Bottom of the lowest band, from local energies, in a face-centred cubic lattice with space group F23

A particle in the infinite continuum has H = −∇² + V, where

V = −1.5 C₁ − C₂ − 0.1 C₃
C₁ = cos x cos y cos z
C₂ = sin x sin y sin z
C₃ = cos(4x + 2y) + cos(4x − 2y) + cyclic

Lengths are in units of a/2π and energies of (2πħ/a)²/2m, for a cube of side a. Reciprocal vectors G = (h, j, l) have integer entries that are all even or all odd, and |G|² = h² + j² + l². Bound the least energy E₀, which is measured from V's mean. “+ cyclic” adds the two images, under x → y → z → x, of all the terms before it in its sum.

Bounds and percentage ranges are rounded outwards (lower limits down, upper ones up). Percentages come from the printed numbers.

Term by term V ≥ −(1.5×1 + 1×1 + 0.1×6) = −3.1, and subdividing the cell proves V ≥ v = −2.11. To improve on E₀ ≥ −2.11, write H = (∇ + ∇S)†·(∇ + ∇S) + ε, with S real and periodic. Here ε = V + ∇²S − |∇S|² is the local energy of exp(−S). The first term is nonnegative and annihilates exp(−S), so min ε ≤ E₀ ≤ max ε (Barta).

Build S from C₁, C₂ and C₃. Each symmetrized wave C below has −∇²C = tC, so its coefficient in ∇Cᵢ·∇Cⱼ is that in CᵢCⱼ times (tᵢ + tⱼ − t)/2.

wave | t | size at most
C₁ | 3 | 1
C₂ | 3 | 1
C₃ | 20 | 6
C₄ = cos 2x + cos 2y + cos 2z | 4 | 3
C₅ = cos(2x + 2y) + cos(2x − 2y) + cyclic | 8 | 6
C₆ = cos 3x cos y cos z + cyclic | 11 | 3
C₇ = sin 3x sin y sin z + cyclic | 11 | 3
C₈ = cos 2x cos 2y cos 2z | 12 | 1
C₉ = sin 2x sin 2y sin 2z | 12 | 1
C₁₀ = cos 4x + cos 4y + cos 4z | 16 | 3
C₁₁ = cos 3x cos 3y cos z + cyclic | 19 | 3
C₁₂ = sin 3x sin 3y sin z + cyclic | 19 | 3
C₁₃ = cos 4x cos 2y cos 2z + cyclic | 24 | 3
C₁₄ = cos 5x cos y cos z + cyclic | 27 | 3
C₁₅ = sin 5x sin y sin z + cyclic | 27 | 3
C₁₆ = cos 5x cos 3y cos z + cyclic | 35 | 3
C₁₇ = sin 5x sin 3y sin z + cyclic | 35 | 3
C₁₈ = cos 6x cos 2y cos 4z + cyclic | 56 | 3
C₁₉ = cos 8x + cos 8y + cos 8z | 64 | 3
C₂₀ = cos(8x + 4y) + cos(8x − 4y) + cyclic | 80 | 6

C₁² = 1/8 + (1/8) C₄ + (1/16) C₅ + (1/8) C₈, so |∇C₁|² = 3/8 + (1/8) C₄ − (1/16) C₅ − (3/8) C₈
C₁C₂ = (1/8) C₉, so ∇C₁·∇C₂ = −(3/8) C₉
C₁C₃ = (1/2) C₆ + (1/2) C₁₁ + (1/2) C₁₄ + (1/2) C₁₆, so ∇C₁·∇C₃ = 3 C₆ + C₁₁ − C₁₄ − 3 C₁₆
C₂² = 1/8 − (1/8) C₄ + (1/16) C₅ − (1/8) C₈, so |∇C₂|² = 3/8 − (1/8) C₄ − (1/16) C₅ + (3/8) C₈
C₂C₃ = (1/2) C₇ − (1/2) C₁₂ − (1/2) C₁₅ + (1/2) C₁₇, so ∇C₂·∇C₃ = 3 C₇ − C₁₂ + C₁₅ − 3 C₁₇
C₃² = 3 + C₁₀ + 4 C₁₃ + 4 C₁₈ + C₁₉ + (1/2) C₂₀, so |∇C₃|² = 60 + 12 C₁₀ + 32 C₁₃ − 32 C₁₈ − 12 C₁₉ − 10 C₂₀

For S = s₁C₁ + s₂C₂ + s₃C₃, ε has mean −0.375 s₁² − 0.375 s₂² − 60 s₃², and its terms include C₁ times −1.5 − 3 s₁, C₂ times −1 − 3 s₂ and C₃ times −0.1 − 20 s₃.

The coefficients −0.5, −1/3 and −0.005 would make ∇²S cancel V. Tuned for a term-by-term estimate, S = −0.5 C₁ − 0.33 C₂ − 0.005 C₃ gives
ε = −0.1360875 − 0.01 C₂ − 0.0176375 C₄ + 0.02243125 C₅ − 0.015 C₆ − 0.0099 C₇ + 0.0529125 C₈ + 0.12375 C₉ − 0.0003 C₁₀ − 0.005 C₁₁ + 0.0033 C₁₂ − 0.0008 C₁₃ + 0.005 C₁₄ − 0.0033 C₁₅ + 0.015 C₁₆ + 0.0099 C₁₇ + 0.0008 C₁₈ + 0.0003 C₁₉ + 0.00025 C₂₀.
The waves add up to at most 0.5815 in size, so E₀ ≥ −0.718.

Tuned for the true minimum, S = −0.46 C₁ − 0.31 C₂ − 0.005 C₃ gives
ε = −0.1168875 − 0.12 C₁ − 0.07 C₂ − 0.0144375 C₄ + 0.01923125 C₅ − 0.0138 C₆ − 0.0093 C₇ + 0.0433125 C₈ + 0.10695 C₉ − 0.0003 C₁₀ − 0.0046 C₁₁ + 0.0031 C₁₂ − 0.0008 C₁₃ + 0.0046 C₁₄ − 0.0031 C₁₅ + 0.0138 C₁₆ + 0.0093 C₁₇ + 0.0008 C₁₈ + 0.0003 C₁₉ + 0.00025 C₂₀.
Subdivision proves −0.255 ≤ ε ≤ 0.13 everywhere.

Since min ε is concave in S, it can be maximized numerically, and then proved by subdivision. The listed waves join S in order of their terms' sizes in the last ε above. The shortfall is measured from the upper end of −0.13404 ≤ E₀ ≤ −0.13403, which Ritz's method and a Schur complement give in 477 fully symmetric functions (the ground state is positive, so it has that symmetry).

waves in S | rounded coefficients of C₁, C₂, C₃ | E₀ ≥ | relative shortfall | time
C₁, C₂ and C₃ | −0.46, −0.31, −0.004 | −0.239 | 78% | 0.9 s
+ C₅, C₉ | −0.48, −0.30, −0.005 | −0.202 | 51% | 1.3 s
+ C₄, C₆, C₈ | −0.48, −0.32, −0.005 | −0.163 | 22% | 2.3 s
+ C₇, C₁₁, C₁₄, C₁₆, C₁₇ | −0.49, −0.32, −0.005 | −0.1427 | 6.5% | 0.9 s
+ C₁₀, C₁₂, C₁₃, C₁₅, C₁₈, C₁₉, C₂₀ | −0.49, −0.32, −0.005 | −0.1412 | 5.3% | 1.4 s

Add one wave to C₁, C₂ and C₃ and optimize again, for six of the 17 others. C₄ with a rounded coefficient of −0.0059 gives E₀ ≥ −0.228 (removing 10% of the shortfall), C₆ with −0.0049 gives −0.224 (14%), C₉ with 0.0047 gives −0.210 (28%) and C₁₆ with 0.00035 gives −0.236 (2.9%). C₅ and C₈ each remove little or nothing.

Second-order perturbation theory gives −1.5²×(1/8)/3 − 1²×(1/8)/3 − 0.1²×3/20 ≈ −0.13692, which is provably too low, by 2.1% to 2.2% of |E₀|.